Bounds on ground-state correlations in the t–J model on a chain with four-rings and five sites per cell at n = 4/5

Spin-½ electrons move on an infinite one-dimensional lattice with sites A, B, C, D and E in each cell, and the operators c are projected so that no site is doubly occupied. Each cell's bonds, with the far end's cell offset in brackets, are of four types:
  α: A–D, D–E
  β: B–C
  γ: C–D
  δ: B–C(1), C–B(1)
Coordination numbers are 1 for A and E, 3 for B and D, and 4 for C.

  H = Σ_bonds [−t T_ij + J(S_i·S_j − (1/4) n_i n_j)],

with T_ij = Σ_σ (c†_iσ c_jσ + h.c.), n_i = n_i↑ + n_i↓ and S_i the spin at i. Here t = 1 and J = 0.5. There are n = 4/5 electrons per site, or 4 per cell, and e is the ground-state energy per site. What can be proved about ⟨n(A0) n(D0)⟩ and ⟨T(C0,D0)⟩ and about other local means, in any ground state averaged over the translations and point symmetries of H? Sites are named by position, so B1 is site B of cell 1.

Bounds and proved ranges are rounded outwards (lower ends down, upper ends up), and a tiny safety margin can shift even round values. Percentages and ratios come from the printed numbers.

Averaging also over spin rotations changes none of the means bounded here. The state's expectation values (moments) have the given density, and obey four more kinds of constraint. Minimizing and maximizing a mean over all symmetric moments that do so is a semidefinite program, whose dual certifies the range.

Positivity: ⟨O†O⟩ ≥ 0 for every O on one bond, and for all linear combinations of the following. Operators are taken from windows: those of radius 0 to 4, counted in bonds, around the site D0 hold 1, 4, 7, 11 and 19 sites. The largest supplies c_i. That of radius 2 supplies S_i; n_i; c†_i c_j; c_i c_j; ñ_i c_j; S_i c_j; S_i S_j; S_i c_l; ñ_i c_l. Here a pair i, j is a bond; l is two bonds from i; ñ_i = n_i − 2/3. Adjoints and all spin components are included. Positivity is also imposed for all O on the sites A0 B0 C0 D0 and B0 C0 B1 C1. These involve 793 moments and give e ≥ −0.6662.

Energy: a ground state lies below every trial state. Uncorrelated sites, filled at random, have energy −0.096. A Fermi sea with one fixed spin direction on each site (a net spin of 0.20 per site) gives e ≤ −0.4777. Matrix-product states of bond dimension 16, 40 and 100 give e ≤ −0.5909, −0.6000 and −0.6014. So the moments' energy is held below −0.6014.

Stationarity: ⟨[H, O]⟩ = 0 for every number-conserving O. A search among O of low degree gave 15 independent equations with no new moments, raising the bound to −0.6638. Of four simple examples, the two most violated without stationarity follow. We write S_ij = ½ c†_i σ c_j + h.c. (σ being the Pauli matrices).
O = Σ_σ c†_iσ c_jσ − h.c., with i = D0, j = C0, gives after merging equivalent terms
  −2⟨n(C0)⟩ + 2⟨n(D0)⟩ − 2⟨T(A0,C0)⟩ + ⟨T(B0,D0)⟩ + 2⟨T(D0,B1)⟩ − 0.25⟨n(A0) T(C0,D0)⟩ + ⟨n(D0) T(A0,C0)⟩ + ⟨S(A0)·S(C0,D0)⟩ − 4⟨S(D0)·S(A0,C0)⟩ + 0.125⟨n(B0) T(C0,D0)⟩ − 0.5⟨n(C0) T(B0,D0)⟩ − 0.5⟨S(B0)·S(C0,D0)⟩ + 2⟨S(C0)·S(B0,D0)⟩ − ⟨n(C0) T(D0,B1)⟩ + 0.25⟨n(B1) T(C0,D0)⟩ + 4⟨S(C0)·S(D0,B1)⟩ − ⟨S(B1)·S(C0,D0)⟩ = 0.
Without stationarity, the moments found at the lowest and highest ⟨n(A0) n(D0)⟩ make it −0.70 and 0.57.
O = Σ_σ c†_iσ c_jσ − h.c., with i = D0, j = A0, gives after merging equivalent terms
  −2⟨n(A0)⟩ + 2⟨n(D0)⟩ − ⟨T(A0,C0)⟩ − ⟨T(A0,E0)⟩ − 0.125⟨n(C0) T(A0,D0)⟩ + 0.5⟨n(D0) T(A0,C0)⟩ + 0.5⟨S(C0)·S(A0,D0)⟩ − 2⟨S(D0)·S(A0,C0)⟩ − 0.125⟨n(A0) T(D0,E0)⟩ + 0.5⟨n(D0) T(A0,E0)⟩ + 0.5⟨S(A0)·S(D0,E0)⟩ − 2⟨S(D0)·S(A0,E0)⟩ = 0.
From the best trial state's unrounded means these terms are about −1.61, 1.24, 0.14, −0.39, −0.07, −0.07, −0.01, 0.26, −0.07, 0.20, −0.20 and 0.58, which cancel to two decimals. Without stationarity, the moments found at the lowest and highest ⟨n(A0) n(D0)⟩ make it −0.55 and 0.05.

Stability: the state is a ground state of H − μN for some chemical potential μ, so ⟨O†[H − μN, O]⟩ ≥ 0. This is imposed for linear combinations of one-site operators from the window of radius 2. Since μ is unknown, they have to conserve N. For Hermitian O it is the sum rule ⟨[O, [H, O]]⟩ ≥ 0:
  O = n(A0) gives ⟨T(A0,D0)⟩ ≥ 0;
  O = Sᶻ(A0) gives 0.25⟨T(A0,D0)⟩ − (1/3)⟨S(A0)·S(D0)⟩ ≥ 0.

The table has the proved ranges as constraints are added, and then as some are weakened again.
constraints | ⟨n(A0) n(D0)⟩ | ⟨T(C0,D0)⟩ | seconds
single bonds and energy | 0.107 to 1.000 | −0.667 to 0.973 | 0.1
positivity and energy | 0.283 to 0.962 | −0.084 to 0.782 | 4
+ stationarity | 0.340 to 0.924 | −0.051 to 0.683 | 4
+ stability | 0.340 to 0.924 | −0.001 to 0.683 | 5
all four, with the mean-field ceiling −0.4777 | 0.269 to 0.975 | −0.001 to 0.754 | 5
no energy ceiling | 0.244 to 0.990 | −0.001 to 0.758 | 4
no energy ceiling and no stability | 0.237 to 0.990 | −0.856 to 0.758 | 4
For ⟨n(A0) n(D0)⟩, stationarity narrows the range by 14%. With no ceiling it is 1.3 times as wide. For ⟨T(C0,D0)⟩, stationarity narrows the range by 15%, and stability then narrows it by 6.8%. With no ceiling it is 1.1 times as wide, and there stability cuts 53% of the range.

With all constraints, the proved ranges are these, beside uncertified values.
mean | bonds apart | proved range | best trial state | mean field
⟨n(A0)⟩ | 0 | 0.756 to 0.991 | 0.803 | 0.806
⟨n(B0)⟩ | 0 | 0.445 to 0.991 | 0.929 | 1.000
⟨n(D0)⟩ | 0 | 0.568 to 0.950 | 0.620 | 0.479
⟨n(C0)⟩ | 0 | 0.480 to 0.919 | 0.844 | 0.909
⟨T(C0,D0)⟩ | 1 | −0.001 to 0.683 | 0.467 | 0.436
⟨T(B0,C0)⟩ | 1 | −0.094 to 0.761 | 0.129 | 0.000
⟨T(A0,D0)⟩ | 1 | 0.012 to 0.633 | 0.543 | 0.636
⟨T(C0,B1)⟩ | 1 | 0.028 to 0.674 | 0.139 | 0.000
⟨S(B0)·S(C0)⟩ | 1 | −0.566 to 0.170 | −0.310 | −0.227
⟨S(C0)·S(D0)⟩ | 1 | −0.391 to 0.137 | −0.071 | 0.097
⟨S(A0)·S(D0)⟩ | 1 | −0.456 to 0.060 | −0.146 | 0.071
⟨S(C0)·S(B1)⟩ | 1 | −0.428 to 0.117 | −0.253 | −0.227
⟨n(A0) n(D0)⟩ | 1 | 0.340 to 0.924 | 0.424 | 0.285
⟨n(C0) n(D0)⟩ | 1 | 0.301 to 0.699 | 0.469 | 0.388
⟨n(C0) n(B1)⟩ | 1 | 0.189 to 0.902 | 0.779 | 0.909
⟨n(B0) n(C0)⟩ | 1 | 0.174 to 0.903 | 0.780 | 0.909

The sign of the spin correlation is left open for ⟨S(B0)·S(C0)⟩, ⟨S(C0)·S(D0)⟩, ⟨S(A0)·S(D0)⟩ and ⟨S(C0)·S(B1)⟩. The ranges exclude the mean-field value of 8 of these means. The energy itself is known to 12% of the 0.5054 gained over the uncorrelated sites: −0.6638 ≤ e ≤ −0.6014.